Building a superpotential for a spiked oscillator, one function at a time

In the continuum in three dimensions, H = −∇² + V(r) (ħ = 1, mass ½), with V(r) = r² + 100/r^(3/2). Bound the lowest level E with ℓ = 0 and with ℓ = 1 by factorizing H. Errors are relative to the kinetic energy.

Bounds are rounded outwards (lower ones down, upper ones up). Errors come from the printed numbers, unless stated otherwise.

For ℓ = 0 and any φ(r), let A = d/dr − 1/r + φ. On reduced radial functions H = A†A + L, where L = V + φ′ + 2φ/r − φ², so E ≥ inf L (Barta), as A†A ≥ 0. If the solution of Au = 0 has a finite norm and energy, it gives the upper bound ⟨L⟩. Maximizing inf L is a convex problem. Of 33 candidate terms, each step adds the one that does best and can be rounded and proved in interval arithmetic, with near ties going to the shorter formula. A few of the others, picked by rank, are compared with it, using unrounded and uncertified optima. The tables give each step's bounds, L at a few radii, and the time to round and prove the lower bound. Errors are measured from the middle of the node count's interval.

1. Alone, r leaves an error of 180%. Using r/√(100 + r²) instead would make it about the same, and using r e^(−0.25r²) instead would make it about the same. With φ = 0.1r, L = 100/r^(3/2) + 0.3 + 0.99r² ≥ 27.68, tightest at r ≈ 3.4. Here u = r exp(−0.05r²).
2. Adding r/(1 + r²) removes 98% of the error. That gain would be 98% as large with e^(−0.5r), 66% with 1/r^(3/4) and 27% with √r. With φ = 0.993r − 12.02r/(1 + r²), L = 100/r^(3/2) + 2.979 + 0.013951r² − 36.06/(1 + r²) + 23.87172r²/(1 + r²) − 120.4404r²/(1 + r²)² ≥ 29.365, tightest at r ≈ 3.4 and 6.4. Here u = r (1 + r²)^(6.01) exp(−0.4965r²).
3. Adding e^(−r) removes 79% of the error. That gain would be about as large with r/(4 + r²), 87% with √(10 + r) and 1.8% with 1/r^(3/4). With φ = 0.97r − 11.43r/(1 + r²) − 2.89e^(−r), L = 100/r^(3/2) + 2.91 + 0.0591r² − 34.29/(1 + r²) + 22.1742r²/(1 + r²) − 5.78e^(−r)/r + 2.89e^(−r) + 5.6066r e^(−r) − 107.7849r²/(1 + r²)² − 66.0654r e^(−r)/(1 + r²) − 8.3521e^(−2r) ≥ 29.3904, tightest at r ≈ 2.9 and 3.9.
4. Adding r e^(−0.25r²) removes 89% of the error. That gain would be 90% as large with r e^(−0.5r). With φ = 0.9736r − 11.376r/(1 + r²) − 5.624e^(−r) + 0.3327r e^(−0.25r²), φ′ = 0.9736 + 11.376(1 + r)(r − 1)/(1 + r²)² + 5.624e^(−r) + 0.16635(2 − r²)e^(−0.25r²) and L ≥ 29.39625, tightest at r ≈ 2.5, 3.3 and 4.2.
5. Adding 1/(1 + r) removes 59% of the error. That gain would be 77% as large with 1/r^(3/4). With φ = r − 1.4r/(1 + r²) − 4.1e^(−r) + 0.1218r e^(−0.25r²) − 12.3256/(1 + r), φ′ = 1 + 1.4(1 + r)(r − 1)/(1 + r²)² + 4.1e^(−r) + 0.0609(2 − r²)e^(−0.25r²) + 12.3256/(1 + r)² and L ≥ 29.39669, tightest at r ≈ 2.6 and 3.5.

A validated node count gives 29.39699464 < E < 29.39699465, with a kinetic energy near 0.955.
step | lower | error | upper | error | L(2) | L(3) | L(3.5) | L(4.1) | L(5) | time
1 | 27.68 | 180% | 39.8 | 1090% | 39.62 | 28.46 | 27.70 | 28.99 | 33.99 | 6 ms
2 | 29.365 | 3.4% | 29.3987 | 0.18% | 31.005 | 29.388 | 29.367 | 29.383 | 29.385 | 40 ms
3 | 29.3904 | 0.69% | 29.39711 | 0.012% | 29.9257 | 29.3920 | 29.3934 | 29.3918 | 29.4627 | 70 ms
4 | 29.39625 | 0.078% | 29.3970004 | 0.00060% | 29.4817 | 29.39680 | 29.39635 | 29.39635 | 29.4112 | 0.1 s
5 | 29.39669 | 0.032% | 29.3969962 | 0.00016% | 29.4485 | 29.39697 | 29.39670 | 29.39680 | 29.39852 | 0.1 s

Refitting without one term multiplies the final unrounded error by 1800 (r), 7.1 (r/(1 + r²)), 28 (e^(−r)), 7.4 (r e^(−0.25r²)) and 2.5 (1/(1 + r)). At step 5 the dual optimum (uncertified), the lowest-energy distribution that these terms can't rule out, puts probabilities 0.126, 0.661 and 0.213 at r ≈ 2.59, 3.44 and 4.35. Its ⟨r⟩ ≈ 3.53 and ⟨V⟩ ≈ 28.4 compare with the true 3.53 and 28.4.

For ℓ = 1, L = V + φ′ + 4φ/r − φ².

1. Alone, r leaves an error of 137%. Using r/√(100 + r²) instead would make it about the same, and using r/(100 + r²) instead would make it about the same. With φ = 0.2r, L = 100/r^(3/2) + 1 + 0.96r² ≥ 28.02, tightest at r ≈ 3.5. Here u = r² exp(−0.1r²).
2. Adding r/(1 + r²) removes 98% of the error. That gain would be 98% as large with e^(−0.5r). With φ = 0.991r − 11.02r/(1 + r²), L = 100/r^(3/2) + 4.955 + 0.017919r² − 55.1/(1 + r²) + 21.84164r²/(1 + r²) − 99.4004r²/(1 + r²)² ≥ 29.544, tightest at r ≈ 3.4. Here u = r² (1 + r²)^(5.51) exp(−0.4955r²).
3. Adding e^(−r) removes 75% of the error. That gain would be about as large with r/(4 + r²). With φ = 0.974r − 10.59r/(1 + r²) − 2.1e^(−r), L = 100/r^(3/2) + 4.87 + 0.051324r² − 52.95/(1 + r²) + 20.62932r²/(1 + r²) − 8.4e^(−r)/r + 2.1e^(−r) + 4.0908r e^(−r) − 90.9681r²/(1 + r²)² − 44.478r e^(−r)/(1 + r²) − 4.41e^(−2r) ≥ 29.5619, tightest at r ≈ 3.0 and 3.9.

A validated node count gives 29.567747 < E < 29.567748, with a kinetic energy near 1.13.
step | lower | error | upper | error | L(2) | L(3) | L(3.5) | L(4.1) | L(5) | time
1 | 28.02 | 137% | 33.68 | 364% | 40.20 | 28.89 | 28.03 | 29.18 | 33.94 | 5 ms
2 | 29.544 | 2.1% | 29.5688 | 0.093% | 30.931 | 29.563 | 29.546 | 29.555 | 29.554 | 30 ms
3 | 29.5619 | 0.52% | 29.56785 | 0.0091% | 30.124 | 29.5621 | 29.5641 | 29.5632 | 29.6153 | 60 ms

At step 3 the dual optimum (uncertified), the lowest-energy distribution that these terms can't rule out, puts probabilities 0.40 and 0.60 at r ≈ 2.93 and 3.96. Its ⟨r⟩ ≈ 3.55 and ⟨V⟩ ≈ 28.4 compare with the true 3.55 and 28.4.

These factorizations alone put the excitation energy between 0.1649 and 0.1712.